Two bosons on a ring with a sideways force

Two bosons (ħ = m = 1) move in the continuum on a ring of circumference 4, with −2 ≤ x ≤ 2, in the potential v(x) = −cos(πx/2). They have the softened dipolar repulsion w(r) = 2/(r² + 1)^(3/2) along the chord r = (4/π)|sin(πΔx/4)|. E is the lowest level without flux. What does a flux Φ of half a quantum do?

Bounds, including those on w and one-particle levels, are rounded outwards (lower ones down, upper ones up). Gaps come from the printed numbers.

The lowest one-particle levels are:
Φ | orbital | free wavenumber | energy to first order in v | certified at least
0 | 1 | 0 | 0 + 0 | −0.330
0 | 2, 3 | ±(1/2)π | 1.234 + 0 ± 0 | 1.166, 1.494
0 | 4, 5 | ±π | 4.935 + 0 ± 0 | 4.961, 4.962
½ | 1, 2 | ±(1/4)π | 0.308 + 0 ± 0.500 | −0.275, 0.686
Dropping w gives E ≥ −2 × 0.330 = −0.660, and w ≥ w(4/π) ≥ 0.471 raises that to −0.189.

A preliminary trial state gives E ≤ 0.48. Bazley's inequality w ≥ P[P(w + c)⁻¹P]⁻¹P − c holds for any projection P and shift c > 0. If P keeps the orbital products with energy under the cutoff 0.48 + c, all others stay at or above 0.48, and a finite matrix gives the bound. For the orbitals (1,1) alone, ⟨w⟩ ≈ 1.236 would become 1/0.6370 − 0.5 ≈ 1.070 at c = 0.5. The cutoff 0.98 keeps (1,1) and (1,2), where 1/(w + 0.5) ≈ [[0.637, 0], [0, 0.582]]. From unrounded entries and orbital energies, H becomes [[0.410, 0], [0, 2.056]], which gives 0.410. The final trial state's main configurations in the first eight orbitals have these uncertified weights.
orbitals | energy | in that matrix's lowest state | in the final trial state
(1,1) | −2 × 0.330 = −0.660 | 1.0000 | 0.9551
(1,3) | −0.330 + 1.494 = 1.164 | left out | 0.0292
(2,2) | 2 × 1.166 = 2.332 | left out | 0.0121
(3,3) | 2 × 1.494 = 2.988 | left out | 0.0030
(2,4) | 1.166 + 4.961 = 6.127 | left out | 0.0002
all others | – | under 0.0005 | 0.0004

Rayleigh–Ritz gives upper bounds, and gaps are relative to w's effect, 1.14.
c | cutoff | states | lower | upper | gap | time
0.5 | 0.98 | 2 | 0.41 | 0.58 | 15% | 20 ms
3 | 3.48 | 6 | 0.4724 | 0.4798 | 0.65% | 20 ms
10 | 10.48 | 15 | 0.47565 | 0.47586 | 0.018% | 20 ms
30 | 30.48 | 38 | 0.4757269 | 0.4757315 | 0.00040% | 30 ms
So 0.4757269 ≤ E ≤ 0.4757315. The trial state has ⟨w⟩ ≈ 1.03 and largest natural occupations 1.965, 0.025, 0.010, under 0.001.

The same method encloses the other state.
state | bound without w | main orbitals and weight | lower | upper | minus E
lowest level at Φ = ½ | −0.550 | (1,1), 97% | 0.6884624 | 0.6884649 | [0.2127309, 0.2127380]
The flux raises the ground state by between 0.2127309 and 0.2127380.

Other repulsions give:
w | ground state at Φ = 0 | at Φ = ½ | shift
0.2/(r² + 1)^(3/2) | [−0.53701, −0.53700] | [−0.41789, −0.41788] | [0.11911, 0.11913]
0.5/(r² + 1)^(3/2) | [−0.35662, −0.35660] | [−0.22431, −0.22430] | [0.13229, 0.13232]
1/(r² + 1)^(3/2) | [−0.06605, −0.06604] | [0.09057, 0.09059] | [0.15661, 0.15664]
3/(r² + 1)^(3/2) | [0.96566, 0.96567] | [1.23979, 1.23980] | [0.27412, 0.27414]